Consistent marginals for the spin-½ Heisenberg J₁–J₂ chain with four-spin exchange

Each site n ∈ ℤ has a spin Sₙ of length ½ (ħ = 1), and

H = Σₙ [Sₙ·Sₙ₊₁ − 0.75 Sₙ·Sₙ₊₂ + 4 (Sₙ·Sₙ₊₂)(Sₙ₊₁·Sₙ₊₃)].

Bound the ground-state energy per site, e, by requiring a cluster's density matrix to look translation invariant.

Gaps and percentages come from the printed, rounded numbers, unless stated otherwise.

On S₁…S₆, sharing each term equally among its copies gives

K = (1/5) (S₁·S₂ + S₂·S₃ + S₃·S₄ + S₄·S₅ + S₅·S₆) − (3/16) (S₁·S₃ + S₂·S₄ + S₃·S₅ + S₄·S₆) + (4/3) [(S₁·S₃)(S₂·S₄) + (S₂·S₄)(S₃·S₅) + (S₃·S₅)(S₄·S₆)],

whose translates add up to H. The sectors of K begin at −0.434 for total spin 0 (5 multiplets), −0.596 for 1 (9), −0.454 for 2 (5) and 0.3125 for 3 (1). So e ≥ −0.596 (bounds are verified and rounded outwards). Averaged over translations, the true state has the same reduced density matrix (marginal) on S₁…S₅ and S₂…S₆, and minimizing ⟨K⟩ under that condition raises the bound to −0.494. To see what matters, each row below requires one more operator to have the same mean on all its copies in the cluster. Each was picked for its gain and simplicity, from up to 13 tried at that step.

operator | copies' means in the previous optimal density matrix | e ≥ | part of the full gain so far | lost if only this row is dropped (from unrounded values)
Sₙ·Sₙ₊₁ | −0.47, 0.01, 0.04, 0.01, −0.47 | −0.512 | 82% | 59%
(Sₙ·Sₙ₊₂)(Sₙ₊₁·Sₙ₊₃) | −0.097, −0.139, −0.097 | −0.508 | 86% | 10%
(Sₙ·Sₙ₊₁)(Sₙ₊₂·Sₙ₊₃) | 0.059, 0.118, 0.059 | −0.502 | 92% | 6%
Sₙ·Sₙ₊₃ | −0.068, −0.123, −0.068 | −0.501 | 93% | 3%
(Sₙ·Sₙ₊₃)(Sₙ₊₁·Sₙ₊₂) | 0.092, 0.067, 0.092 | −0.499 | 95% | 2%

The multipliers of these conditions add terms that cancel between translates. Rounded, they give the certificate

K′ = 0.11 S₁·S₂ + 0.26 S₂·S₃ + 0.26 S₃·S₄ + 0.26 S₄·S₅ + 0.11 S₅·S₆ − 0.19 S₁·S₃ − 0.185 S₂·S₄ − 0.185 S₃·S₅ − 0.19 S₄·S₆ + 1.71 (S₁·S₃)(S₂·S₄) + 0.58 (S₂·S₄)(S₃·S₅) + 1.71 (S₃·S₅)(S₄·S₆) − 0.08 (S₁·S₂)(S₃·S₄) + 0.16 (S₂·S₃)(S₄·S₅) − 0.08 (S₃·S₄)(S₅·S₆) + 0.04 S₁·S₄ − 0.08 S₂·S₅ + 0.04 S₃·S₆ + 0.06 (S₁·S₄)(S₂·S₃) − 0.12 (S₂·S₅)(S₃·S₄) + 0.06 (S₃·S₆)(S₄·S₅).

The sectors of K′ begin at −0.494 for total spin 0, −0.5025 for 1, −0.500 for 2 and 0.3125 for 3. So e ≥ −0.503. The last row's −0.499 uses the multipliers before rounding, and the full −0.494 uses all the conditions, in separate certificates.

Matrix-product states of bond dimension χ give e ≤ −0.416 (χ = 2), −0.432 (χ = 4), −0.437 (χ = 8), −0.439 (χ = 16) and −0.440 (χ = 32). The best product state found has −0.300, so the correlation energy is about 0.140. The table's three lower bounds impose no condition, equal means for the terms of H, and equal marginals. The gap from the third to −0.440 is given relative to the correlation energy.

cluster | states | no condition | terms of H | marginals | gap | time
S₁…S₄ | 16 | −31/48 | −0.611 | −0.611 | 122% | 0.02 s
S₁…S₅ | 32 | −0.708 | −0.525 | −0.525 | 61% | 0.04 s
S₁…S₆ | 64 | −0.596 | −0.508 | −0.494 | 39% | 0.06 s
S₁…S₇ | 128 | −0.614 | −0.494 | −0.475 | 25% | 0.1 s
S₁…S₈ | 256 | −0.555 | −0.474 | −0.462 | 16% | 0.1 s
S₁…S₉ | 512 | −0.545 | −0.465 | −0.454 | 10% | 0.3 s
S₁…S₁₀ | 1024 | −0.521 | −0.460 | −0.451 | 7.9% | 5 s

Hence −0.451 ≤ e ≤ −0.440. The lower bound comes from the marginals on S₁…S₁₀, by a separate certificate that is not printed. On S₁…S₁₀, operators outside H close 45% of the gap left at −0.460.

uncertified mean | optimum on 6 spins | on 10 | trial state
Sₙ·Sₙ₊₁ | −0.151 | −0.170 | −0.175
Sₙ·Sₙ₊₂ | −0.077 | −0.036 | −0.027
(Sₙ·Sₙ₊₂)(Sₙ₊₁·Sₙ₊₃) | −0.100 | −0.077 | −0.071
(Sₙ·Sₙ₊₁)(Sₙ₊₂·Sₙ₊₃) | 0.057 | 0.032 | 0.036
Sₙ·Sₙ₊₃ | −0.085 | −0.095 | −0.083
(Sₙ·Sₙ₊₃)(Sₙ₊₁·Sₙ₊₂) | 0.100 | 0.052 | 0.047

The optimum has entropy 2.83 bits on S₁…S₆ but 3.14 on S₁…S₅, a drop that no translation-invariant state can have. On S₁…S₁₀ the drop is 0.24 bits.

With coefficient g on O = (Sₙ·Sₙ₊₂)(Sₙ₊₁·Sₙ₊₃), equal marginals within S₁…S₈ and freshly optimized trial states with χ ≤ 16 give:

g | e ≥ | e ≤ | product state | gap | ⟨O⟩ at the optimum | in the trial state
1 | −0.561 | −0.540 | −0.375 | 13% | 0.055 | 0.052
2 | −0.507 | −0.489 | −0.313 | 10% | 0.053 | 0.051
4 | −0.462 | −0.439 | −0.300 | 17% | −0.071 | −0.071
6 | −0.671 | −0.626 | −0.403 | 20% | −0.122 | −0.103
8 | −0.917 | −0.836 | −0.519 | 26% | −0.124 | −0.107